Delsarte–Yudin bounds for 24 axes on ℝP² with the Riesz repulsion 1/r⁵

N = 24 undirected axes in ℝ³ act as classical particles. Two at an angle θ have the distance r = sin θ. The energy E sums 1/r⁵ over all 276 pairs, and E₀ is its minimum.

Bounds are rounded outwards (lower ones down, upper ones up). Gaps come from the printed bounds, and shares of the gap are rounded so that they add up.

With t = cos²θ, a pair has f(t) = 1/(1 − t)^(5/2). The zonal polynomials of ℝP² are P₁ = (3t − 1)/2, P₂ = (35t² − 30t + 3)/8, P₃ = (231t³ − 315t² + 105t − 5)/16, P₄ = (6435t⁴ − 12012t³ + 6930t² − 1260t + 35)/128, P₅ = (46189t⁵ − 109395t⁴ + 90090t³ − 30030t² + 3465t − 63)/256, P₆ = (676039t⁶ − 1939938t⁵ + 2078505t⁴ − 1021020t³ + 225225t² − 18018t + 231)/1024, … By the addition theorem, each structure factor S_k = 1 + (1/12) Σ_pairs P_k(t) is a sum of squares. For h = Σ c_k P_k,
E = 288 c₀ − 12 h(1) + Σ_pairs (f − h) + 12 Σ_(k≥1) c_k S_k,
so E₀ ≥ 288 c₀ − 12 h(1) if h ≤ f and c₁, c₂, … ≥ 0.

Where should h touch f? The uniform moments are ⟨t^j⟩ = 1/3, 1/5, 1/7, 1/9, 1/11, 1/13, … If S₁ to S_m vanished, a particle's 23 partners would have Σ t^j = 24⟨t^j⟩ − 1 = 7, 19/5, 17/7, 5/3, 13/11, 11/13, … up to j = m. Rule m, the Gauss or Radau quadrature for these sums, puts w partners at each root t of a polynomial. As f's derivatives are nonnegative, its Hermite interpolant there is an h ≤ f. Each has c_k ≥ 0, and proves E₀ ≥ 12 Σ w f. The last column is the rule's own 1 + Σ w P_(m+1)(t), which no real configuration can make negative. All entries are calculated from the unrounded t and w.
m | polynomial | t (w) | f(t) | lower bound | S_(m+1)
1 | 23t − 7 | 7/23 (23) | 2.478 | 683 | −7.3
2 | t(35t − 19) | 0 (10.11), 19/35 (12.89) | 1.000, 7.077 | 1216 | −5.3
3 | 105t² − 80t + 7 | 0.101 (14.65), 0.661 (8.35) | 1.304, 14.95 | 1728 | −3.5
4 | t(147t² − 140t + 25) | 0 (6.14), 5/21 (10.58), 5/7 (6.27) | 1.000, 1.974, 22.92 | 2049 | −1.4
5 | 693t³ − 735t² + 175t − 5 | 0.033 (8.8), 0.301 (8.48), 0.727 (5.72) | 1.088, 2.446, 25.64 | 2124.6 | 2.6
At m = 6, the rule has a root outside (0, 1). Rule 5 has S₇ = 4.7, S₈ = −3.2, S₉ = 1.6, S₁₀ = 0.31, S₁₁ = 1.2.

For an explicit h of degree 5, round the nodes to 0.03, 0.03, 0.3, 0.3, 0.73, 0.73 (doubled where h is tangent). Calculated unrounded and shown to 3 decimals, f's divided differences are
order 0: 1.079, 1.079, 2.439, 2.439, 26.399, 26.399
order 1: 2.781, 5.037, 8.712, 55.721, 244.437
order 2: 8.356, 13.608, 109.324, 438.875
order 3: 19.449, 136.737, 766.398
order 4: 167.554, 899.515
order 5: 1045.658
h = 1.079 + 2.781(t − 0.03) + 8.356(t − 0.03)² + 19.449(t − 0.03)²(t − 0.3) + 167.554(t − 0.03)²(t − 0.3)² + 1045.658(t − 0.03)²(t − 0.3)²(t − 0.73)
= 0.95 + 6.271t − 80.461t² + 545.356t³ − 1285.911t⁴ + 1045.658t⁵
= 17.037 + 63.951 P₁ + 70.946 P₂ + 50.451 P₃ + 23.683 P₄ + 5.796 P₅.
Here f − h = (t − 0.03)²(t − 0.3)²(t − 0.73)² f⁽⁶⁾(ξ)/720 ≥ 0, h(1) = 231.86 and E₀ ≥ 2124.

Rule 5 violates S₈ ≥ 0. Linear programs go further, with h ≤ f proved in interval arithmetic.
degree | k > 5 held at S_k ≈ 0 | nearest shells t (w) with w ≥ 0.01, uncertified | lower bound | next S_k ≤ −0.002 (k ≤ 20) | seconds
8 | 8 | 0.085 (6.04), 0.322 (7.41), 0.729 (5.63) | 2133.1 | S₉ = −2.2 | 0.04
9 | 8, 9 | 0.181 (5.55), 0.363 (5.07), 0.731 (5.52) | 2141.3 | S₁₀ = −1.0 | 0.04
10 | 8, 9, 10 | 0.231 (6.12), 0.399 (3.39), 0.731 (5.46) | 2144.8 | S₁₃ = −0.85 | 0.05
13 | 8, 9, 10, 13 | 0.236 (6.1), 0.402 (3.25), 0.732 (5.46) | 2144.9 | S₁₆ = −0.98 | 0.06
20 | 8, 9, 10, 13, 16, 19 | 0.238 (6.03), 0.403 (3.2), 0.732 (5.46) | 2145.0 | – | 0.07

The best of 1000 numerical descents has, numerically, the point group Th, 3 kinds of site (12 + 6 + 6) and the Delaunay coordinations 5 (×6), 6 (×18), with t from 9×10⁻⁵ to 0.762. Its verified energy gives 2145.0 ≤ E₀ ≤ 2185.2. Relative to the upper bound, the gap is 69% at degree 1, 44% at 2, 21% at 3, 6.2% at 4, 2.8% at 5, 2.4% at 8, 2.0% at 9, 1.8% at 10, 1.8% at 13 and 1.8% at 20.

Of the remaining gap of 40.2, Σ (f − h) supplies 58.8% (all shares are uncertified, and from unrounded values). Here the trial's pairs are assigned to the relaxed optimum's nearest shell in t:
r | partners, relaxed | partners, trial | share of gap
0.518 | 5.46 | 5.75 | 57.6%
0.773 | 3.20 | 2.5 | 0.8%
0.873 | 6.03 | 6.25 | 0.3%
0.958 | 2.06 | 2.5 | 0.1%
0.983 | 3.28 | 1.5 | under 0.1%
1.000 | 2.97 | 4.5 | under 0.1%
The S_k supply 41.2%, with 4.6% from those that the next table leaves out. Forbidding P_k at degree 20 adds the last column to the relative gap. A 0 means zero within the solvers' tolerance.
k | c_k | relaxed S_k | trial S_k | share of gap | loss
1 | 65.1 | 0 | 0 | 0% | 83%
2 | 71.7 | 0 | 0.0018 | 3.8% | 62%
3 | 51.3 | 0 | 0.0051 | 7.8% | 37%
4 | 25.0 | 0 | 0.0060 | 4.5% | 16%
5 | 6.83 | 0 | 0.030 | 6.2% | 3.9%
6 | 0 | 3.2 | 3.4 | 0% | 0
7 | 0 | 2.4 | 1.8 | 0% | 0
8 | 1.17 | 0 | 0.046 | 1.6% | 0.66%
9 | 1.10 | 0 | 0.39 | 12.7% | 0.47%

No slack term can exceed the gap, so a ground state has every r ≥ 0.38 (by interval bounds on the last f − h; the trial's least is 0.488) and S₁ ≤ 40.2/(12c₁) ≤ 0.052.